Uncertainty principles compared for a quadratic potential with a 1/r⁴ core in three dimensions

(a) A particle in three dimensions has H = −∇² + V with V = 4r² + 1/(4r⁴) (ħ²/2m = 1). E₀ is its lowest energy with angular momentum ℓ = 1. Find which inequalities for the kinetic energy T bound E₀, and how well.
(b) As in (a), with V = 4r² + 1/(2r⁴).
(c) As in (a), with V = 4r² + 9/r⁴.

Bounds are rounded outwards (lower ones down, upper ones up). Gaps and percentages come from the rounded numbers as printed.

(a) Writing ψ = rYf(r), with Y a spherical harmonic, makes f a radial function in 5 dimensions, with ∇²f = f″ + 4f′/r and weight r⁴.

The radial field r^q has divergence (q + 4)r^(q − 1), so Cauchy–Schwarz gives 4T⟨r^(2q)⟩ ≥ (q + 4)²⟨r^(q − 1)⟩². The power means ⟨r^k⟩^(1/k) grow with k.

Hardy, q = −1. T ≥ (9/4)⟨1/r²⟩, so H ≥ U = 4r² + 9/(4r²) + 1/(4r⁴), and
  r⁴(U − 51/8) = 4r⁶ − 51r⁴/8 + 9r²/4 + 1/4 = (r² − 5/6)²(4r² + 17/66) + (3/88)(r² − 13/9)² ≥ 0
gives E₀ ≥ 51/8 = 6.375.

Coulomb, q = 0. With s = 1/⟨1/r⟩, T ≥ 4/s², while ⟨r²⟩ ≥ s² and ⟨1/r⁴⟩ ≥ 1/s⁴. So ⟨H⟩ ≥ F = 4s² + 4/s² + 1/(4s⁴), and
  s⁴(F − 49/6) = 4s⁶ − 49s⁴/6 + 4s² + 1/4 = 4s²(s² − 13/12)² + (1/2)(s² − 25/36)² + 23/2592 ≥ 0
gives E₀ ≥ 49/6 > 8.166.

Heisenberg, q = 1. With s = √⟨r²⟩, T ≥ 25/(4s²), while ⟨r²⟩ = s² and ⟨1/r⁴⟩ ≥ 1/s⁴. So ⟨H⟩ ≥ F = 4s² + 25/(4s²) + 1/(4s⁴), and
  s⁴(F − 81/8) = 4s⁶ − 81s⁴/8 + 25s²/4 + 1/4 = 4s²(s² − 13/10)² + (11/40)(s² − 51/55)² + 149/11000 ≥ 0
gives E₀ ≥ 81/8 = 10.125.

Upper bound. The mean energy of any trial state is at least E₀. Take f = φ = r^(2/3) e^(−7r²/6), so that f′/φ = 2/(3r) − 7r/3. Averaging over the normalized φ², ⟨rⁿ⁺²⟩/⟨rⁿ⟩ = (3n + 19)/14, so ⟨1/r⁴⟩ = 28/13, ⟨1/r²⟩ = 14/13 and ⟨r²⟩ = 19/14. Then
  kinetic = ⟨49r²/9 − 28/9 + 4/(9r²)⟩ = 133/18 − 28/9 + 56/117 = 371/78
  potential = ⟨4r² + 1/(4r⁴)⟩ = 38/7 + 7/13 = 543/91
and E₀ ≤ 371/78 + 543/91 = 5855/546 < 10.724.

So 10.125 ≤ E₀ ≤ 10.724, a gap of 7.8% of the height above the bottom of the well (7.68). Numerically (uncertified) E₀ ≈ 10.6841. On the same scale the lower bounds 6.375, 8.166 and 10.125 miss it by 56%, 33% and 7.3%, and the upper by 0.52%.

(b) Hardy, q = −1. T ≥ (9/4)⟨1/r²⟩, so H ≥ U = 4r² + 9/(4r²) + 1/(2r⁴), and
  r⁴(U − 67/10) = 4r⁶ − 67r⁴/10 + 9r²/4 + 1/2 = 4r²(r² − 9/10)² + (1/2)(r² − 1)² + r²/100 ≥ 0
gives E₀ ≥ 67/10 = 6.7.

Coulomb, q = 0. With s = 1/⟨1/r⟩, T ≥ 4/s², while ⟨r²⟩ ≥ s² and ⟨1/r⁴⟩ ≥ 1/s⁴. So ⟨H⟩ ≥ F = 4s² + 4/s² + 1/(2s⁴), and
  s⁴(F − 42/5) = 4s⁶ − 42s⁴/5 + 4s² + 1/2 = (s² − 11/10)²(4s² + 2/5) + s²/25 + 2/125 ≥ 0
gives E₀ ≥ 42/5 = 8.4.

Heisenberg, q = 1. With s = √⟨r²⟩, T ≥ 25/(4s²), while ⟨r²⟩ = s² and ⟨1/r⁴⟩ ≥ 1/s⁴. So ⟨H⟩ ≥ F = 4s² + 25/(4s²) + 1/(2s⁴), and
  s⁴(F − 41/4) = 4s⁶ − 41s⁴/4 + 25s²/4 + 1/2 = 4s²(s² − 4/3)² + (5/12)(s² − 31/30)² + 119/2160 ≥ 0
gives E₀ ≥ 41/4 = 10.25.

Upper bound. Take f = φ = r e^(−7r²/6), so that f′/φ = 1/r − 7r/3. Averaging over the normalized φ², ⟨rⁿ⁺²⟩/⟨rⁿ⟩ = 3(n + 7)/14, so ⟨1/r⁴⟩ = 196/135, ⟨1/r²⟩ = 14/15 and ⟨r²⟩ = 3/2. Then
  kinetic = ⟨49r²/9 − 14/3 + 1/r²⟩ = 49/6 − 14/3 + 14/15 = 133/30
  potential = ⟨4r² + 1/(2r⁴)⟩ = 6 + 98/135 = 908/135
and E₀ ≤ 133/30 + 908/135 = 3013/270 < 11.16.

So 10.25 ≤ E₀ ≤ 11.16, a gap of 12% of the height above the bottom of the well (7.34). Numerically (uncertified) E₀ ≈ 11.118. On the same scale the lower bounds 6.70, 8.40 and 10.25 miss it by 60%, 37% and 12%, and the upper by 0.57%.

(c) Hardy, q = −1. T ≥ (9/4)⟨1/r²⟩, so H ≥ U = 4r² + 9/(4r²) + 9/r⁴, and
  r⁴(U − 56/5) = 4r⁶ − 56r⁴/5 + 9r²/4 + 9 = (r² − 7/4)²(4r² + 8/3) + (2/15)(r² − 5/2)² ≥ 0
gives E₀ ≥ 56/5 = 11.2.

Coulomb, q = 0. With s = 1/⟨1/r⟩, T ≥ 4/s², while ⟨r²⟩ ≥ s² and ⟨1/r⁴⟩ ≥ 1/s⁴. So ⟨H⟩ ≥ F = 4s² + 4/s² + 9/s⁴, and
  s⁴(F − 73/6) = 4s⁶ − 73s⁴/6 + 4s² + 9 = 4s²(s² − 11/6)² + (5/2)(s² − 17/9)² + 13/162 ≥ 0
gives E₀ ≥ 73/6 > 12.166.

Heisenberg, q = 1. With s = √⟨r²⟩, T ≥ 25/(4s²), while ⟨r²⟩ = s² and ⟨1/r⁴⟩ ≥ 1/s⁴. So ⟨H⟩ ≥ F = 4s² + 25/(4s²) + 9/s⁴, and
  s⁴(F − 40/3) = 4s⁶ − 40s⁴/3 + 25s²/4 + 9 = 4s²(s² − 2)² + (8/3)(s² − 117/64)² + 45/512 ≥ 0
gives E₀ ≥ 40/3 > 13.333.

Upper bound. Take f = φ = r⁸ e^(−7r), so that f′/φ = 8/r − 7. Averaging over the normalized φ², ⟨rⁿ⁺¹⟩/⟨rⁿ⟩ = (n + 21)/14, so ⟨1/r⁴⟩ = 4802/14535, ⟨1/r²⟩ = 49/95, ⟨1/r⟩ = 7/10 and ⟨r²⟩ = 33/14. Then
  kinetic = ⟨49 − 112/r + 64/r²⟩ = 49 − 392/5 + 3136/95 = 343/95
  potential = ⟨4r² + 9/r⁴⟩ = 66/7 + 4802/1615 = 140204/11305
and E₀ ≤ 343/95 + 140204/11305 < 16.013.

So 13.333 ≤ E₀ ≤ 16.013, a gap of 44% of the height above the bottom of the well (6.09). Numerically (uncertified) E₀ ≈ 15.9989. On the same scale the lower bounds 11.200, 12.166 and 13.333 miss it by 79%, 63% and 44%, and the upper by 0.23%.